The spin of four strongly repelling electrons on a seven-site cluster with 13 bonds

The seven sites have one orbital each, and the 13 bonds are 1–2–3–4–5, 6–7, 1–3, 1–4, 1–5, 1–6, 1–7, 2–4, 2–6 and 3–6. The Hamiltonian is H = −t Σ hᵢⱼ + U Σ nᵢ↑nᵢ↓, where hᵢⱼ = Σσ (c†ᵢσ cⱼσ + h.c.) hops along a bond. Here t = −1, so energies are in units of |t|.

This finite Hubbard model holds four electrons, and E(S) is its lowest energy with total spin S. Which spin does the ground state have at large U, and from which U on can that be proved?

Each U that suffices for the proof is rounded up, and any U up to which a trial state wins is rounded down. Ratios come from the printed numbers.

The one-electron levels are −2, −1.53407, −1 (twice), 0.48270, 1 and 4.05137. The fully polarized state fills the lowest four, for an energy of −5.5341 at any U. Let T be the hopping, P project on states with no doubly occupied site, and Q = 1 − P. At U = ∞ only PTP is left.

S | multiplets in P | in Q | lowest of T | lowest of PTP
0 | 70 | 126 | −7.0681 | −5.0287
1 | 105 | 105 | −6.5341 | −5.1707
2 | 35 | 0 | −5.5341 | −5.5341

The quintet wins at U = ∞, and since that state feels no repulsion, its energy E* ≈ −5.5341 is an upper bound at every U. For another spin, let γ be the height of PTP above E*, and κ the depth of T below E*, so that Q(H − E*)Q ≥ U − κ. With B = QTP, the Schur complement shows that this spin lies above E* once U > κ + ‖B(PTP − E*)⁻¹B†‖, and more crudely once U > κ + ‖B‖²/γ. For S = 1 the crude value is about 1.0000 + 19.49/0.3634. Keeping all of QHQ gives the exact U at which the spin passes E*. Each value is rounded up and verified (0.07 s in all), and covers every larger U.

S | κ | γ | ‖B‖² | U that suffices: crude | with the resolvent | with all of QHQ
0 | 1.5340 | 0.5054 | 23.61 | 48.3 | 10.4 | 5.22
1 | 1.0000 | 0.3634 | 19.49 | 54.7 | 9.07 | 5.69

So the ground state is a quintet for every U ≥ 5.69. The crude test asks for 9.6 times that, and the resolvent for 1.83 times. A trial state with S = 1 beats E* at U = 5.68 and below. Uncertified values of E(S) − E*, for the spins that depend on U, are:

U | S = 0 | S = 1
0.5 | −1.170 | −0.803
1 | −0.858 | −0.639
2 | −0.395 | −0.395
5 | −0.016 | −0.041
10 | 0.208 | 0.144
20 | 0.347 | 0.250

Other electron numbers N < 7 go the same way.

N | E* | other S | κ | γ | ‖B‖² | U with the resolvent | with all of QHQ
2 | −3.6552 (S = 0) | 1 | −0.1211 | 0.1211 | 0.00 | 0 | 0
3 | −4.5977 (S = 1/2) | 3/2 | −0.0636 | 0.0636 | 0.00 | 0 | 0
5 | −5.0514 (S = 5/2) | 1/2 | 3.0167 | 0.1606 | 24.44 | 45.5 | 40.3
5 | the same | 3/2 | 2.4827 | 0.0204 | 19.01 | 256 | 252
6 | −4.0514 (S = 3) | 0 | 5.0167 | 0.5372 | 25.69 | 27.8 | 21.5
6 | the same | 1 | 5.0167 | 0.1997 | 24.46 | 45 | 38.6
6 | the same | 2 | 3.0000 | 0.0764 | 17.67 | 49.7 | 45.3